Overlapping pair projectors on a graph of six sites and eight bonds

Each site has d states, and Pᵢⱼ projects two sites on the pair state (i,j) = Σₖ|kk⟩/√d. Enclose the lowest eigenvalue E₀ of
  (a) H = −4P₁₂ − 2P₂₃ − 2P₂₄ − 2P₂₅ − 3P₃₄ − 2P₃₅ − 2P₄₅ − 4P₅₆, with d = 3
  (b) H = −3P₁₂ − P₂₃ − P₂₄ − P₂₅ − 3P₃₄ − P₃₅ − P₄₅ − 3P₅₆, with d = 4
  (c) H = −3P₁₂ − 3P₂₃ − 3P₂₄ − 3P₂₅ − P₃₄ − 3P₃₅ − 3P₄₅ − 3P₅₆, with d = 5

Bounds, including intermediate ones, are rounded outwards (lower ones down, upper ones up). Percentages come from the rounded numbers as printed.

(a) Giving each term its own lowest eigenvalue, E₀ ≥ −21. Two projectors that share a site obey PP′P = P/d², so their ranges overlap by 1/d. Divide each bond's coupling into weights w for its two ends. Around one site, Σ wP is then at most the top eigenvalue of the Gram matrix with diagonal w and other entries √(ww′)/d. That matrix is diagonal plus rank one, so a number λ, no less than any w, is at least that eigenvalue if Σ w/(dλ − (d − 1)w) ≤ 1. Split −H into the left sides of
  4P₁₂ + (3/2)P₂₃ + (3/2)P₂₄ + P₂₅ ≤ 4.73, as 4/6.19 + 1.5/11.19 + 1.5/11.19 + 1/12.19 ≤ 0.9964
  (1/2)P₂₃ + (3/2)P₃₄ + (1/2)P₃₅ ≤ 1.67, as 0.5/4.01 + 1.5/2.01 + 0.5/4.01 ≤ 0.9957
  (1/2)P₂₄ + (3/2)P₃₄ + (1/2)P₄₅ ≤ 1.67, as 0.5/4.01 + 1.5/2.01 + 0.5/4.01 ≤ 0.9957
  P₂₅ + (3/2)P₃₅ + (3/2)P₄₅ + 4P₅₆ ≤ 4.73, as 1/12.19 + 1.5/11.19 + 1.5/11.19 + 4/6.19 ≤ 0.9964
So E₀ ≥ −64/5 = −12.8.

For an upper bound, take 5a + b + c with a = (1,2)(3,4)(5,6), b = (1,2)(3,5)(4,6), c = (1,3)(2,4)(5,6). Two such products, drawn together, form loops, and overlap by d^(loops − pairs). Pᵢⱼ multiplies that by 1 if i and j are an odd number of steps apart on a loop, by 1/d if an even number, and by 1/d² if on different loops. So
  ⟨a|H|a⟩ = −(11 + 10/9) = −109/9
  ⟨a|b⟩ = 1/3, ⟨a|H|b⟩ = −(1/3)(13 + 2/3 + 6/9) = −43/9
  ⟨a|c⟩ = 1/3, ⟨a|H|c⟩ = −(1/3)(13 + 2/3 + 6/9) = −43/9
  ⟨b|H|b⟩ = −(6 + 15/9) = −23/3
  ⟨b|c⟩ = 1/9, ⟨b|H|c⟩ = −(1/9)(17 + 4/3) = −55/27
  ⟨c|H|c⟩ = −(6 + 15/9) = −23/3
and ⟨H⟩ = [25·(−109/9) + 10·(−43/9) + 10·(−43/9) − 23/3 + 2·(−55/27) − 23/3]/[25 + 10·(1/3) + 10·(1/3) + 1 + 2·(1/9) + 1] ≤ −12.3267.

Hence −12.8 ≤ E₀ ≤ −12.3267, a gap of 4.7% of the trial energy's depth below the spectrum's mean (at −7/3). Numerically (uncertified) E₀ ≈ −12.5832, so the upper bound has 54% of the slack.

(b) Term by term, E₀ ≥ −14. Split −H into the left sides of
  3P₁₂ + (1/2)P₂₃ + (1/2)P₂₄ + (1/2)P₂₅ ≤ 3.12, as 3/3.48 + 0.5/10.98 + 0.5/10.98 + 0.5/10.98 ≤ 0.9987
  (1/2)P₂₃ + (3/2)P₃₄ + (1/2)P₃₅ ≤ 1.6, as 0.5/4.9 + 1.5/1.9 + 0.5/4.9 ≤ 0.9936
  (1/2)P₂₄ + (3/2)P₃₄ + (1/2)P₄₅ ≤ 1.6, as 0.5/4.9 + 1.5/1.9 + 0.5/4.9 ≤ 0.9936
  (1/2)P₂₅ + (1/2)P₃₅ + (1/2)P₄₅ + 3P₅₆ ≤ 3.12, as 0.5/10.98 + 0.5/10.98 + 0.5/10.98 + 3/3.48 ≤ 0.9987
So E₀ ≥ −9.44.

For an upper bound, take 4a + b with a = (1,2)(3,4)(5,6), b = (1,2)(3,5)(4,6). So
  ⟨a|H|a⟩ = −(9 + 5/16) = −149/16
  ⟨a|b⟩ = 1/4, ⟨a|H|b⟩ = −(1/4)(10 + 1/4 + 3/16) = −167/64
  ⟨b|H|b⟩ = −(4 + 10/16) = −37/8
and ⟨H⟩ = [16·(−149/16) + 8·(−167/64) − 37/8]/[16 + 8·(1/4) + 1] = −349/38 ≤ −9.1842.

Hence −9.44 ≤ E₀ ≤ −9.1842, a gap of 3.1% of the trial energy's depth below the spectrum's mean (at −7/8). Numerically E₀ ≈ −9.3823, so the upper bound has 77% of the slack.

(c) Term by term, E₀ ≥ −22. Split −H into the left sides of
  3P₁₂ + (5/2)P₂₃ + (5/2)P₂₄ + (3/2)P₂₅ ≤ 3.97, as 3/7.85 + 2.5/9.85 + 2.5/9.85 + 1.5/13.85 ≤ 0.9981
  (1/2)P₂₃ + (1/2)P₃₄ + (1/2)P₃₅ ≤ 0.7, as 0.5/1.5 + 0.5/1.5 + 0.5/1.5 = 1
  (1/2)P₂₄ + (1/2)P₃₄ + (1/2)P₄₅ ≤ 0.7, as 0.5/1.5 + 0.5/1.5 + 0.5/1.5 = 1
  (3/2)P₂₅ + (5/2)P₃₅ + (5/2)P₄₅ + 3P₅₆ ≤ 3.97, as 1.5/13.85 + 2.5/9.85 + 2.5/9.85 + 3/7.85 ≤ 0.9981
So E₀ ≥ −9.34.

For an upper bound, take 2a + b + c with a = (1,2)(3,4)(5,6), b = (1,2)(3,5)(4,6), c = (1,2)(3,6)(4,5). So
  ⟨a|H|a⟩ = −(7 + 15/25) = −38/5
  ⟨a|b⟩ = 1/5, ⟨a|H|b⟩ = −(1/5)(10 + 3/5 + 9/25) = −274/125
  ⟨a|c⟩ = 1/5, ⟨a|H|c⟩ = −(1/5)(10 + 3/5 + 9/25) = −274/125
  ⟨b|H|b⟩ = −(6 + 16/25) = −166/25
  ⟨b|c⟩ = 1/5, ⟨b|H|c⟩ = −(1/5)(9 + 4/5 + 9/25) = −254/125
  ⟨c|H|c⟩ = −(6 + 16/25) = −166/25
and ⟨H⟩ = [4·(−38/5) + 4·(−274/125) + 4·(−274/125) − 166/25 + 2·(−254/125) − 166/25]/[4 + 4·(1/5) + 4·(1/5) + 1 + 2·(1/5) + 1] = −8.16.

Hence −9.34 ≤ E₀ ≤ −8.16, a gap of 16% of the trial energy's depth below the spectrum's mean (at −22/25).